Quantum Max Cut on a triangulated polyhedron with 12 vertices

On 12 qubits, hᵢⱼ = (1 − SWAPᵢⱼ)/2 projects on a singlet. Bound the top eigenvalue λ of Σ hᵢⱼ over the 30 edges 1–2, 1–4, 1–8, 1–9, 2–3, 2–4, 2–7, 2–8, 3–4, 3–5, 3–7, 4–5, 4–9, 4–10, 5–6, 5–7, 5–10, 6–7, 6–10, 6–11, 7–8, 7–11, 8–9, 8–11, 8–12, 9–10, 9–12, 10–11, 10–12, 11–12.

Bounds are rounded outwards (lower ones down, upper ones up). Percentages come from the printed bounds, and the share of λ that the matching achieves is rounded down.

Any state's score bounds λ from below. A maximum cut, {1,2,5,7,9,11,12} | {3,4,6,8,10}, misses 1–2, 1–9, 2–7, 3–4, 4–10, 5–7, 6–10, 7–11, 9–12, 11–12, and scores 20/2 as a product state. Singlets on the matching 1–9, 2–7, 3–5, 4–10, 6–11, 8–12 leave 1/4 on the other edges, and score 6 + 24/4 = 12.

From above, a star of d edges has Σh ≤ (d+1)/2, so the positive parts of 2⟨h⟩ − 1 form a fractional matching. Its dual, yᵢ + yⱼ ≥ 1 with y = 1/2 on every vertex, gives λ ≤ (30 + 6)/2 = 18.

Squares of Hermitian operators are nonnegative, and expand by h² = h and {hᵢⱼ, hᵢₖ} = (hᵢⱼ + hᵢₖ − hⱼₖ)/2. Images are under the 8 symmetries generated by (1 3)(5 9)(6 12)(7 8) and (1 6)(2 5)(4 7)(8 10)(9 11).
  (3 − 2(h₁,₂ + h₁,₄ + h₂,₄))² = 9 − 6(h₁,₂ + h₁,₄ + h₂,₄), weight 1, 8 images
  (3 − 2(h₁,₂ + h₁,₈ + h₂,₈))² = 9 − 6(h₁,₂ + h₁,₈ + h₂,₈), weight 1, 8 images
  (3 − 2(h₂,₇ + h₂,₈ + h₇,₈))² = 9 − 6(h₂,₇ + h₂,₈ + h₇,₈), weight 1, 4 images
The weighted sum is ≥ 0, with constant 8×9 + 8×9 + 4×9 = 180. Each coefficient of −h should reach 12:
  8 edges like 1–2: 2×6 = 12
  8 edges like 1–4: 2×6 = 12
  2–4, 5–7, 8–9, 10–11: 2×6 = 12
  8 edges like 2–7: 2×6 = 12
  4–10, 7–8: 2×6 = 12
So λ ≤ 180/12 = 15.

Diagonalization certifies 13.4890 ≤ λ ≤ 13.4891. Measured from the lower end, the stars are 33% off and these squares 11%. At level k of a hierarchy, a semidefinite program finds the best sum of squares of degree-k polynomials in Paulis or swaps:
  Pauli level 1 (13 moments): λ ≤ 17.5565, 30% off
  swap level 1 (225 moments): λ ≤ 13.9410, 3.4% off
  Pauli level 2 (225 moments, 0.3 s): λ ≤ 13.7984, 2.3% off

Uncertified ⟨h⟩ at swap level 1 (in brackets, the top eigenstate), for one edge of each symmetry class: 0.55 (0.58) on 1–2, 0.46 (0.41) on 1–4, 0.39 (0.30) on 2–4, 0.43 (0.40) on 2–7, 0.43 (0.61) on 4–10.

Total spin 6 scores 0. For each lower total spin S, the top eigenvalue, and its bound from swap level 1 with ⟨hS²⟩ = S(S+1)⟨h⟩ imposed:
  S = 5, irrep [11,1], dimension 12 − 1 = 11: 4; bound 4.160
  S = 4, irrep [10,2], dimension 66 − 12 = 54: 7.532; bound 7.733
  S = 3, irrep [9,3], dimension 220 − 66 = 154: 10.133; bound 10.475
  S = 2, irrep [8,4], dimension 495 − 220 = 275: 12.139; bound 12.368
  S = 1, irrep [7,5], dimension 792 − 495 = 297: 12.914; bound 13.485
  S = 0, irrep [6,6], dimension 924 − 792 = 132: 13.489; bound 13.938
Only S = 0 has a bound reaching λ.

By the printed squares alone, the matching achieves 12/15 ≥ 80.0% of λ.